Lehmann's bounds on four ¹Σ⁺ levels of CHeH⁷⁺ (line with spacings R and 3R/2, R = 0.8 bohr)

Two electrons move in the continuum around fixed nuclei: H, He and C lie on a line in that order, with spacings R and 3R/2, where R = 0.8. In atomic units Ĥ = h₁ + h₂ + 1/r₁₂, with h = −∇²/2 − 1/r_H − 2/r_He − 6/r_C. Energies omit the nuclear repulsion, 2/0.8 + 12/1.2 + 6/2 = 15.5. The point group is C∞v, of whose rotations about the z axis only multiples of 45° are used to sort the states. In the sector ¹Σ⁺ (totally symmetric), the levels are E₀ ≤ E₁ ≤ …, with each multiplet counted once. Enclose the lowest few together.

Energy bounds are rounded outwards (lower ones and ρ down, upper ones up), and certified gaps are rounded up. Heights above E₀ and their percentages come from the printed bounds.

The states of h below −1.82 are counted by the eigenvalues above 1 of its Birman–Schwinger kernel. Expanding that in 1950 Sturmians, with a bound on the rest, shows that eigenvalue number 32 is at most 0.98, so there are only 31: 11×σ + 6×π + 3×δ + φ. Gaussian orbitals |i⟩ approximate those, and 4×σ + 2×π more allow for correlation. Bounds on their residuals prove h ≥ Σ eᵢ|i⟩⟨i| − 1.82(1 − P), where P projects on all 39. These are the main ones used below, with their radius about the centre of charge, their mean inverse distance from each kind of centre (which shows where they sit) and their e:

orbital | √⟨r²⟩ | ⟨1/r_H⟩ | ⟨1/r_He⟩ | ⟨1/r_C⟩ | e
1σ | 0.563 | 0.50 | 0.84 | 6.00 | −20.185
2σ | 0.807 | 0.95 | 2.10 | 1.19 | −8.331
3σ | 1.25 | 0.41 | 0.60 | 1.56 | −6.069
4σ | 1.1 | 1.22 | 1.48 | 1.19 | −5.676
5σ | 1.7 | 0.81 | 1.02 | 0.68 | −4.023
6σ | 1.9 | 1.02 | 0.82 | 0.76 | −3.189
7σ | 2.4 | 0.31 | 0.40 | 0.74 | −3.058

Without repulsion a configuration has its bare energy, the sum of its e. A state with an electron outside P is only known to lie above −20.185 − 1.82 = −22.005, a ceiling on every bound from these orbitals. Bazley's projection restores part of the repulsion: by Cauchy–Schwarz, 1/r₁₂ is at least the operator that is (Q r₁₂ Q)⁻¹ on a set Q of configurations and 0 elsewhere, so that replacement lowers every level.

Alone in Q, a configuration is lifted by 1/⟨r₁₂⟩, which is less than its true ⟨1/r₁₂⟩, while the others stay at their bare energies. The lowest few are:

sector | configuration | bare | ⟨r₁₂⟩ | bare + 1/⟨r₁₂⟩ | ⟨1/r₁₂⟩
¹Σ⁺ | (1σ)² | −20.185 − 20.185 = −40.370 | 0.3647 | −37.63 | 3.75
¹Σ⁺ | 1σ 2σ | −20.185 − 8.331 = −28.516 | 1.083 | −27.59 | 1.19
¹Σ⁺ | 1σ 3σ | −20.185 − 6.069 = −26.254 | 0.9223 | −25.17 | 1.51
¹Σ⁺ | 1σ 4σ | −20.185 − 5.676 = −25.861 | 1.290 | −25.09 | 1.18
¹Σ⁺ | 1σ 5σ | −20.185 − 4.023 = −24.208 | 1.806 | −23.65 | 0.680
¹Σ⁺ | 1σ 6σ | −20.185 − 3.189 = −23.374 | 2.045 | −22.89 | 0.745
¹Σ⁺ | 1σ 7σ | −20.185 − 3.058 = −23.243 | 1.955 | −22.73 | 0.725

That projection supplies a ρ ≤ Eₙ. Take the lowest n Ritz functions ψ of K correlated Gaussians, with upper bounds λ and residuals r = (Ĥ − λ)ψ. If their matrix of (Ĥ − x)(Ĥ − ρ) has k negative eigenvalues, then at least k levels lie between x and ρ, so Eₙ₋ₖ > x. That is Lehmann's bound. Even with half its kinetic energy, h is certified to stay above −42. So with T the electrons' kinetic energy and any s > 0, Ĥ + c ≥ (T + s)/2 for c = 84 + s/2. Dividing the product by Ĥ + c gives a weighted bound, in which (ρ + c)μ takes the place of ‖r‖² when x is near λ, for a certified μ ≥ 2⟨r|(T + s)⁻¹|r⟩. For comparison, "one by one" estimates the gap from applying that to single functions from the top down, each taking as its ρ the better of the result for the level above and Bazley's bound on it.

¹Σ⁺ has 15·16/2 (σ⊗σ) + 8·9/2 (π⊗π) + 3·4/2 (δ⊗δ) + 1·2/2 (φ⊗φ) = 163 configurations. With Q made from the lowest orbitals:

orbitals | size of Q | E₀ ≥ | E₁ ≥ | E₂ ≥ | E₃ ≥ | E₄ ≥
1 | 1 | −37.629 | −28.516 | −26.254 | −25.861 | −24.208
2 | 3 | −37.608 | −27.581 | −26.254 | −25.861 | −24.208
4 | 4 | −37.601 | −27.579 | −26.254 | −25.861 | −24.208
5 | 7 | −37.552 | −27.576 | −25.861 | −25.131 | −24.208
8 | 13 | −37.527 | −27.520 | −25.138 | −24.966 | −24.208
13 | 22 | −37.523 | −27.514 | −25.135 | −24.953 | −23.620
18 | 47 | −37.497 | −27.500 | −25.090 | −24.892 | −23.611
31 | 94 | −37.484 | −27.494 | −25.075 | −24.878 | −23.596
35 | 126 | −37.461 | −27.483 | −25.070 | −24.866 | −23.567
39 | 163 | −37.127 | −27.444 | −24.943 | −24.775 | −23.561

Take n = 4, ρ = −23.561, s = 20 and c = 94. In brackets is each Ritz value's gap to its weighted lower bound, with both rounded outwards:

K | λ₀ | λ₁ | λ₂ | λ₃ | seconds
8 | −36.077 (48.586) | −26.505 (46.125) | −24.156 (24.450) | −23.755 (19.101) | 0.5
16 | −36.598 (12.046) | −27.194 (14.667) | −24.666 (13.553) | −24.349 (9.602) | 1
32 | −36.737 (0.235) | −27.360 (5.467) | −24.837 (3.965) | −24.624 (2.636) | 1.9
64 | −36.751 (0.023) | −27.397 (0.235) | −24.859 (0.937) | −24.702 (0.521) | 5.2
128 | −36.7531 (0.0036) | −27.402 (0.021) | −24.861 (0.053) | −24.711 (0.099) | 16
256 | −36.75337 (0.00042) | −27.4031 (0.0038) | −24.8621 (0.0049) | −24.712 (0.016) | 52

At K = 256, the certified gaps compare with the estimates from the matrix's diagonal alone:

level | ‖r‖²/(ρ − λ) | unweighted gap | μ(ρ + c)/(ρ − λ) | weighted gap | one by one
E₀ | 10.3/13.19237 ≈ 0.78 | 0.81 | 7.50×10⁻⁵·70.439/13.19237 ≈ 0.00040 | 0.00042 | 0.00053
E₁ | 12.1/3.8421 ≈ 3.1 | 8.4 | 0.000202·70.439/3.8421 ≈ 0.0037 | 0.0038 | 0.0056
E₂ | 10.8/1.3011 ≈ 8.3 | 8.4 | 8.83×10⁻⁵·70.439/1.3011 ≈ 0.0048 | 0.0049 | 0.045
E₃ | 12.6/1.151 ≈ 11 | 5.9 | 0.000249·70.439/1.151 ≈ 0.015 | 0.016 | 0.015

level | leading configurations (uncertified) | best enclosure | height above E₀
E₀ | (1σ)² 99% | [−36.75379, −36.75337] | —
E₁ | 1σ 2σ 97% | [−27.4069, −27.4031] | [9.34647, 9.35069] (±0.023%)
E₂ | 1σ 3σ 88%, 1σ 4σ 8% | [−24.8670, −24.8621] | [11.88637, 11.89169] (±0.022%)
E₃ | 1σ 4σ 84%, 1σ 3σ 7% | [−24.728, −24.712] | [12.02537, 12.04179] (±0.068%)